Frustrating spins 1/2 on an octahedron

All 6 sites have spin s = 1/2. H = Σ J Sᵢ·Sⱼ over 12 bonds:
J = 4 on 1–3, 2–5, 3–4, 5–6
J = 1 on 1–5, 2–3, 3–6, 4–5
J = x on 1–2, 1–4, 2–6, 4–6
As x rises from 0, bound the first point x* at which the ground state's total spin changes.

Bounds are rounded outwards (lower ones down, upper ones up), and the intercepts and slopes of the states' lines are rounded up. Percentages come from the printed bounds.

Write H = A + xB. For x ≤ 0, Lieb–Mattis applies to the sublattices {1,2,4,6} and {3,5}, of spins 4×1/2 = 2 and 2×1/2 = 1, so S = 1. Let E be the lowest energy with S = 1, and F that of the other 3 sectors. Certified diagonalization (<0.1 s) gives, at x = 0:
S | multiplets | energy ≥ | slope ⟨B⟩ ≤
0 | 5 | −7.425 | −0.123
1 | 9 | −8.467 | 0.877
2 | 5 | −2.501 | 1.001
3 | 1 | 4.999 | 1.001

Split B into solvable pieces, with S(…) summing spins:
  S(1,6)·S(2,4) ≥ −1×(1 + 1) = −2
So B ≥ −2. By Weyl, F ≥ −7.425 − 2x while E's state at x = 0 gives E ≤ −8.466 + 0.877x, so x* ≥ 1.041/2.877 ≥ 0.361.

E and F are concave, so they lie above their chords and below their states' lines ⟨A⟩ + x⟨B⟩. The spin holds while one of E's lines is under F's chords, and has changed once one of F's lines is under E's chords. A coarse scan first finds the spin changed at x = 1.5, so start there.
x = 1.5: E ≥ −7.206 with line −8.387 + 0.789x, and F ≥ −7.708 (S = 0) with line −7.281 − 0.283x.
  −8.387 + 0.789x minus F's chord is −0.962 at 0 and 0.5045 at 1.5, so x* ≥ 1.5×0.962/1.4665 ≥ 0.983.
  −7.281 − 0.283x minus E's chord is 1.186 at 0 and −0.4995 at 1.5, so x* ≤ 1.5×1.186/1.6855 ≤ 1.056.
x = 1: E ≥ −7.611 with line −8.441 + 0.831x, and F ≥ −7.586 (S = 0) with line −7.376 − 0.209x.
  [0, 1] is safe: at worst, at 1, −7.610 < −7.586.
  −8.441 + 0.831x minus F's chord is −0.024 at 1 and 0.5135 at 1.5, so x* ≥ 1 + 0.5×0.024/0.5375 ≥ 1.0223.
  −7.376 − 0.209x minus E's chord is 0.026 at 1 and −0.4835 at 1.5, so x* ≤ 1 + 0.5×0.026/0.5095 ≤ 1.0256.
x = 1.027: E ≥ −7.5884 with line −8.4395 + 0.8289x, and F ≥ −7.5911 (S = 0) with line −7.3728 − 0.2125x.
  −8.4395 + 0.8289x minus F's chord is −0.0246 at 1 and 0.0028803 at 1.027, so x* ≥ 1 + 0.027×0.0246/0.0274803 ≥ 1.0241.
  −7.3728 − 0.2125x minus E's chord is 0.0257 at 1 and −0.0026375 at 1.027, so x* ≤ 1 + 0.027×0.0257/0.0283375 ≤ 1.0245.

So 1.0241 ≤ x* ≤ 1.0245. The width is 0.039% of the lower end, and Weyl's bound reached 35% of that end. To first order in x, S = 0 would cross at (−7.425 + 8.467)/(0.877 + 0.123) ≈ 1.04. Classical spins start to cant near 1.25. Further diagonalization finds a ground state with S = 0 at x = 1.03, 1.5, 2, 3, 5 and 10.